He⁺, 0.5 bohr off the centre of a cavity of radius 1: a lower bound from the local energy, built term by term

An electron moves at distance a from a nucleus A of charge 2, fixed on the z axis at z = −0.25. Its distance from the point B on that axis at z = 0.25 is b, and a hard wall confines it to b ≤ 1. E is the ground-state energy. In atomic units
  H = −∇²/2 + V, with V = −2/a.
A large variational calculation gives E ≈ 0.51008 (computed). The task is to prove a lower bound without a basis set.

The configurations are |a − b| ≤ 0.5 ≤ a + b with b ≤ 1. Let c = (a² + b² − 0.25)/(2ab), the cosine of the angle between the directions to A and B. The lowest state is unique and has no nodes, so it is a function of a and b. With Δ = ∇²,
  |∇a|² = 1, |∇b|² = 1, ∇a·∇b = c, Δa = 2/a, Δb = 2/b.

The local energy of φ = exp(−S) is
  W = Hφ/φ = V + ΔS/2 − |∇S|²/2.
For any state ψ of this form, integration by parts gives ⟨ψ|H − W|ψ⟩ = ∫|∇ψ − ψ∇φ/φ|²/2 ≥ 0, so E ≥ inf W (Barta's inequality). Here S must be finite inside the region. It may have cusps, but no kink across a surface, which would add a delta function to W. W is concave in the coefficients of S, so optimizing them is a convex problem with one constraint for each configuration, and only a few constraints are active. Adding a multiple of f to S changes W at the rate Δf/2 − ∇S·∇f. It can raise the best bound by at most its coefficient times the sum of these rates, weighted by the active constraints' Lagrange multipliers. Limits are for ε → 0⁺. Where W diverges, the constraint is that its leading coefficient is not negative, and the rates are those of that coefficient. The rates use the printed coefficients. Multipliers and optimized values are only computed. The multipliers add up to 1, apart from those where W diverges, and negligible ones are left out. “Proved” means that W ≥ the bound, with its denominators cleared, was verified rigorously for all configurations by Bernstein subdivision. Proved bounds are rounded down, and the gaps and their percentages come from the bounds and E as printed.

Start with S = αa + β ln(1 − b²), for which
  W = (α − 2)/a − α²/2 − 3β/(1 − b²) + 2αβbc/(1 − b²) − 2(β² + β)b²/(1 − b²)².
With β = −0.7 and α = 2, E ≥ −0.99 is proved, which leaves a gap of 1.5 to the computed E.
At the optimum, the active constraints are:
  (1) a = 1.13, b = 0.63 (on the axis, on the side of B): multiplier 1
  (2) a = ε, b = 0.5 (at A): εW → α − 2, multiplier 2.5
Constraint (1) lies on a = 0.5 + b, where
  W = 2(α − 2)/(1 + 2b) − 3β/(1 − b²) − 2βb²/(1 − b²)² − (α − 2βb/(1 − b²))²/2.

Each new term comes from a scan of simple ones, with constants sized from the variational wave function. Every candidate in turn is added, with all the coefficients roughly optimized, and one is picked by how much of the gap it closes, with a penalty for a long Δf. The other candidates shown are sampled afterwards, favouring those that gain, but leaving out any that beat it or nearly tie. Pairs of the candidates shown are tried too, though some may be skipped. A pair is kept only if it looks clearly better than those tried that include the term picked and have no tiny coefficient. The search also tries dropping a term that it added earlier, or changing any constant in it. These tries are reported only when they are adopted.

Round 1. About 40 candidates are tried for a term γf, including these:
  f = ln(2 + a), Δf = 2/(a(2 + a)) − 1/(2 + a)².
  f = b⁶, Δf = 42b⁴.
  f = ln(1 + b²), Δf = 6/(1 + b²) − 4b²/(1 + b²)².
  f = b²/(0.2 + a)², Δf = 6/(0.2 + a)² − 4b²/(a(0.2 + a)³) − 8bc/(0.2 + a)³ + 6b²/(0.2 + a)⁴.
  f = b²/(2 + a)², Δf = 6/(2 + a)² − 4b²/(a(2 + a)³) − 8bc/(2 + a)³ + 6b²/(2 + a)⁴.
  f = b⁴, Δf = 20b².
With all the coefficients optimized again:
  f | rates at (1), (2) | weighted sum | best γ | bound
  ln(2 + a) | −0.87, 0.5 | 0.38 | 1.6 | −0.90
  b⁶ | 1.2, 0 | 1.2 | 0.31 | −0.69
  ln(1 + b²) | −1.4, 0 | −1.4 | −0.38 | −0.53
  b²/(0.2 + a)² | −0.59, −63 | −160 | −0.023 | −0.67
  b²/(2 + a)² | −0.14, −0.063 | −0.30 | −2.5 | −0.27
  b⁴ | 0.51, 0 | 0.51 | 0.31 | −0.84
Keep b²/(2 + a)², so that S = αa + β ln(1 − b²) + γb²/(2 + a)².
With γ = −2.5, β = −0.98 and α = 1.85, E ≥ −0.3 is proved, which leaves a gap of 0.81.
At the optimum, the active constraints are:
  (1) a = 1.22, b = 0.72 (on the axis, on the side of B): multiplier 0.54
  (2) a = 0.425, b = 0.075 (between A and B): multiplier 0.46
  (3) a = ε, b = 0.5 (at A): εW → α − γ/16 − 2, multiplier 1.7

Round 2. About 40 candidates are tried for a term δf, including these:
  f = (a² − b²)², Δf = 2.
  f = a(a² − b²), Δf = 6a − 2b²/a − 4bc.
  f = a³b², Δf = 6a³ + 12ab² + 12a²bc.
  f = ab⁴, Δf = 20ab² + 2b⁴/a + 8b³c.
  f = b⁴/(0.2 + a), Δf = 20b²/(0.2 + a) − 2b⁴/(a(0.2 + a)²) − 8b³c/(0.2 + a)² + 2b⁴/(0.2 + a)³.
With all the coefficients optimized again:
  f | rates at (1), (2), (3) | weighted sum | best δ | bound
  (a² − b²)² | −7.8, 0.38, 0 | −4.0 | −0.22 | 0.12
  a(a² − b²) | −8.1, 0.35, −0.25 | −4.6 | −0.13 | −0.01
  a³b² | −6.6, 0.18, 0 | −3.5 | −0.0087 | −0.25
  ab⁴ | −1.4, 0.024, 0.063 | −0.64 | −0.015 | −0.26
  b⁴/(0.2 + a) | −1.2, 0.099, −1.6 | −3.3 | −0.019 | −0.22
Keep (a² − b²)², so that S = αa + β ln(1 − b²) + γb²/(2 + a)² + δ(a² − b²)².
With δ = −0.2, γ = −1.75, β = −1 and α = 1.9, E ≥ 0.1 is proved, which leaves a gap of 0.41.
At the optimum, the active constraints are:
  (1) a = 0.738, b = 0.465 (on the side of B): multiplier 1
  (2) a = 0.5, b = 1 − ε (at the wall, on the axis, on the side of A): ε²W → −β²/2 − β/2, multiplier 3.4
  (3) a = ε, b = 0.5 (at A): εW → α − γ/16 − 2, multiplier 1.2

Round 3. Try other constants in the term b²/(2 + a)², written as b²/(k + a)²:
  k = 0.3: 0.00
  k = 1: 0.19
  k = 5: −0.02
  k = 10: −0.07
Keep k = 1, so that S = αa + β ln(1 − b²) + γb²/(1 + a)² + δ(a² − b²)².
With δ = −0.17, γ = −0.43, β = −0.98 and α = 1.8, E ≥ 0.17 is proved, which leaves a gap of 0.34.
At the optimum, the active constraints are:
  (1) a = 0.941, b = 0.694 (on the side of B): multiplier 0.8
  (2) a = 0.081, b = 0.419 (between A and B): multiplier 0.2

Round 4. About 40 candidates are tried for a term ηf, including these:
  f = b⁶.
  f = b⁴/(0.2 + a).
  f = ab⁴.
  f = b⁴/(0.5 + a), Δf = 20b²/(0.5 + a) − 2b⁴/(a(0.5 + a)²) − 8b³c/(0.5 + a)² + 2b⁴/(0.5 + a)³.
  f = a(a² − b²).
  f = a², Δf = 6.
With all the coefficients optimized again:
  f | rates at (1), (2) | weighted sum | best η | bound
  b⁶ | 0.99, 0.75 | 0.94 | 0.055 | 0.236
  b⁴/(0.2 + a) | −0.72, 8.4 | 1.1 | 0.011 | 0.202
  ab⁴ | −0.037, 0.22 | 0.014 | no gain (meaning under about 1% of what is left to gain)
  b⁴/(0.5 + a) | −0.55, 3.7 | 0.3 | 0.047 | 0.204
  a(a² − b²) | −2.0, −0.97 | −1.8 | −0.10 | 0.287
  a² | −4.3, 2.8 | −2.9 | −0.063 | 0.293
Keep a², so that S = αa + β ln(1 − b²) + γb²/(1 + a)² + δ(a² − b²)² + ηa².
With η = −0.06, δ = −0.2, γ = −0.423, β = −1 and α = 1.83, E ≥ 0.28 is proved, which leaves a gap of 0.23.

So far, S = 1.83a − ln(1 − b²) − 0.423b²/(1 + a)² − 0.2(a² − b²)² − 0.06a²
gives E ≥ 0.28. The gap is 15% of the first one. Optimized, all the terms give 0.29, and leaving out one that was added earlier would give:
  without b²/(1 + a)²: −0.30
  without (a² − b²)²: −0.01

The search went further. Those steps are left out, as each gained little or was not proved, but they did lead to a better bound. The best one proved is E ≥ 0.307, which leaves a gap of 0.20, and comes from
  S = 1.84a − 0.999 ln(1 − b²) − 0.42b²/(1 + a)² − 0.2(a² − b²)² − 0.07a² + 0.02ab⁴.